A moment hierarchy for spins 5/2 on a Möbius ladder with 9 rungs

All 18 sites have spin s = 5/2. H = Σ J Sᵢ·Sⱼ over 27 bonds:
J = 1 on the path 1–2–…–18, 1–10, 1–18, 2–11, 3–12, 4–13, 5–14, 6–15, 7–16, 8–17, 9–18
It has 1.0×10¹⁴ states and 36 site symmetries. Enclose its ground-state energy E₀.

Bounds are rounded outwards (lower ones down, upper ones up). Gaps and percentages come from the printed bounds.

Luttinger–Tisza. The matrix J has det(x − J) = x⁴(x + 3)(x − 3)(x³ − 3x² + 3)²(x³ + 3x² − 3)². Its lowest eigenvalue is −3, so J + μ ⪰ 0 for μ = 3. Then H + ½Σ μSᵢ² is a sum of squares, and E₀ ≥ −½Σ μ s(s+1) = −½(18×3×8.75) ≥ −236.25. With s² instead, unentangled states have ⟨H⟩ ≥ −168.75.

Or split H into solvable pieces and their symmetry images, and add up the minima. S(A) sums the spins on the sites A:
  0.5 S₁·S(2,10,18) ≥ −0.5×(5/2)×(15/2 + 1) = −10.625 [18 images]
Pairs in several pieces get their full J: 2×0.5 = 1 on 1–2, 1–10 (and pairs equivalent by symmetry). So E₀ ≥ −18×10.625 = −191.25. Luttinger–Tisza's optimum would make 0.5 S₁·S(2,10,18) ≈ −13.1, below its minimum.

Matrix-product states of spin 0 keeping 10, 30, 100 and 300 multiplets (38 s) certify E₀ ≤ −184.04, −185.61, −185.786 and −185.791. From below, minimize ⟨H⟩ over moments that obey ⟨O†O⟩ ≥ 0 for O in a growing span of operators, and two commutator conditions that any ground state meets. Quadratics are Sᵢ·Sⱼ, Sᵢ×Sⱼ and the symmetric traceless tensors SᵢᵃSⱼᵇ (also with i = j). Gaps are relative to the best trial energy, −185.791:
  the identity and the 18 spins, which is Luttinger–Tisza with the best μ (9 moments, <0.1 s): E₀ ≥ −236.25, gap 27%
  + quadratics on the 27 bonds (77 moments, <0.1 s): E₀ ≥ −186.97, gap 0.63%
  + quadratics on 63 pairs within distance 2 (210 moments, 0.2 s): E₀ ≥ −186.54, gap 0.40%
  + quadratics on all 153 pairs (398 moments, 1 s): E₀ ≥ −186.14, gap 0.19%
  + ⟨[H, Sᵢ·Sⱼ×Sₖ]⟩ = 0 (398 moments, 1 s): E₀ ≥ −186.13, gap 0.18%
  + ⟨[O†, [H, O]]⟩ ≥ 0 (398 moments, 3 s): E₀ ≥ −186.04, gap 0.13%
  + Sᵢ(Sⱼ·Sₖ) and Sᵢ·Sⱼ×Sₖ on connected sites (1151 moments, 7 s): E₀ ≥ −185.831, gap 0.022%
So −10.3240 ≤ E₀/18 ≤ −10.3217. Entanglement gains at least −168.75 + 185.791 = 17.041, and the enclosure's width, 0.04, is 0.23% of that.

The quadratics gain 50.11 in reaching −186.14. That bound falls to −189.88 (7% of the gain lost) without Sᵢ·Sⱼ, falls to −219.44 (66% of the gain lost) without Sᵢ×Sⱼ and barely changes without the tensors.

Uncertified mean ⟨Sᵢ·Sⱼ⟩ in the last relaxation (trial state in brackets), for 135 of the 153 pairs:
  distance 1: −6.84 (−6.84) on 18 pairs like 1–2, −6.97 (−6.96) on 9 pairs like 1–10
  distance 2: 5.73 (5.73) on 18 pairs like 1–3, 6.04 (6.04) on 18 pairs like 1–9
  distance 3: −5.48 (−5.49) on 18 pairs like 1–4, −5.72 (−5.72) on 18 pairs like 1–8
  distance 4: 5.31 (5.32) on 18 pairs like 1–5
  distance 5: −5.34 (−5.35) on 18 pairs like 1–6
The pieces' gap of 2.9% arises as the trial state's unrounded correlations give 0.5 S₁·S(2,10,18) ≈ −10.32 against −10.625.

With ⟨H⟩ at most the trial energy, quadratics and commutators certify that in any ground state ⟨Sᵢ·Sⱼ⟩, averaged over the 18 pairs like 1–2, is in [−6.87, −6.81], below the unentangled limit −6.25. Likewise S(S+1) ≤ 1.6, so the total spin is 0. As no loop is frustrated, Lieb–Mattis agrees.